Two-sided bounds on the π ionization energies of methyl vinyl ketone

Methyl vinyl ketone, C₄H₆O, has the SMILES C=CC(C)=O, whose order numbers its heavy atoms. Its heavy atoms are held planar, with these (x, y, z) in Å and their images under x → −x: C1 (0, 0.50, 1.61), C2 (0, 1.09, 0.41), C3 (0, 0.38, −0.90), C4 (0, −1.14, −0.93), O5 (0, 1.04, −1.94), H on C1 (0, −0.58, 1.72), H on C1 (0, 1.08, 2.53), H on C4 (−0.88, −1.54, −0.42), H on C4 (0, −1.47, −1.97). The other hydrogens lie on the outer bisectors, with C–H = 1.09 Å. π means odd in x. Ĥ is the Coulomb Hamiltonian of 6 π electrons (32 more are frozen) in 6 orbitals: π₁² π₂² π₃² of Hartree–Fock (RHF) in cc-pVDZ, and the 3 virtual π combinations closest to the STO-3G space. Its rounded integrals define a finite-basis problem, not the continuum one. Energies are in eV, with totals counted from E(RHF) = −229.822 Eh. The Fock levels are π₁ −16.33 (41% on C4), π₂ −13.60 (44% on O5), π₃ −10.63 (44% on C1), π₄ 4.78, π₅ 9.47 (36% on C2) and π₆ 17.41 (47% each on C4 and H). Percentages are uncertified weights of orbitals on atoms (all H together) and, below, of vectors in excitations i → a of the RHF determinant (only the largest are listed).

ψ is the lowest of 175 ¹A′ states (in Cs). Bound the vertical ionization energies I₁ ≤ I₂ ≤ …, counted within each symmetry, to ²A″ states of C₄H₆O⁺ in the same orbitals, with trial spaces of up to n + 1 holes and n particles (1h, 2h1p, …) and sharp floors under higher levels. Bounds are rounded outwards. Widths are taken from the printed bounds; other table entries, intermediate steps and diagnostics use unrounded values.

As exceptions, the intervals for I + ε and comparisons between bounds come from the printed numbers. In the tables, the Ritz value θ₁ is an upper bound, and so is rounded up.

A converged Temple bound fixes ψ's energy at −1.6896. Counted from there, Ritz values θ_j are upper bounds on I_j. Let W be the Gram matrix of their residuals, with W₁₁ = σ₁². Let β_m be level m + 1, rounded down after an untimed diagonalization and proved by a Cholesky factorization, so that I_(m+1) ≥ β_m. If θ_m < β_m, the eigenvalues of the m×m matrix θ_j δ_jk − W_jk/√((β_m − θ_j)(β_m − θ_k)) are lower bounds on I₁ to I_m (Lehmann; Temple for m = 1).

²A″ has 210 states, beginning with 92% π₃ hole, 81% π₂ hole, 78% π₁ hole and 41% π₃² → π₄, and β₁ = 13.07, β₂ = 15.93 and β₃ = 17.61. The bare π₃ hole has θ = 10.628 + 1.690, and 18% of its variance is from 2h1p terms; its largest part is 15% π₁² π₃ → π₆². At 3h2p, θ₁ = 10.877, θ₂ = 13.153, W₁₁ = 1.449, W₂₂ = 3.469 and |W₁₂| = 0.6733. Temple gives I₁ ≥ 10.877 − 1.449/(13.07 − 10.877) ≈ 10.21. For m = 2 the diagonal is 10.877 − 1.449/5.053 = 10.59 and 13.153 − 3.469/2.777 = 11.90, and the coupling 0.6733/√(5.053×2.777) = 0.180, so I₁ ≥ 10.56 and I₂ ≥ 11.92.
space | size | ms | θ₁ | σ₁ | I₁ ≥ (m = 1) | I₁ ≥ (m = 2) | I₁ ≥ (m = 3) | I₂ without β₁ | I₃ without β₂
1h | 3 | 0.5 | 12.32 | 5.73 | −31.25 | −43.86 | – | [3.34, 15.29] | ≤ 18.03
2h1p | 30 | 0.4 | 11.85 | 5.25 | −10.73 | 1.76 | −84.94 | [6.50, 13.98] | [8.49, 17.32]
3h2p | 105 | 0.7 | 10.88 | 1.20 | 10.21 | 10.56 | 10.65 | [12.32, 13.16] | [13.79, 16.03]
4h3p | 180 | 1 | 10.87 | 0.854 | 10.53 | 10.71 | 10.75 | [12.89, 13.09] | [14.92, 15.98]
5h4p | 207 | 2 | 10.8500 | 0.0567 | 10.8484 | 10.8492 | 10.8494 | [13.0675, 13.0716] | [15.9303, 15.9367]
At 3h2p, m = 3 is 2.9 times as tight as Temple.

The best bounds, including those from β, compare with Koopmans' theorem (ε is the Fock level, as rounded) as follows, for the distinct tabulated levels enclosed to within 2 eV:
state | largest part | I | width/I | Koopmans' −ε | I + ε
1 ²A″ | 92% π₃ hole | [10.8494, 10.8500] | 0.0055% | 10.63 | [0.2194, 0.2200]
2 ²A″ | 81% π₂ hole | [13.07, 13.0716] | 0.012% | 13.60 | [−0.5300, −0.5284]
3 ²A″ | 78% π₁ hole | [15.9303, 15.9367] | 0.040% | 16.33 | [−0.3997, −0.3933]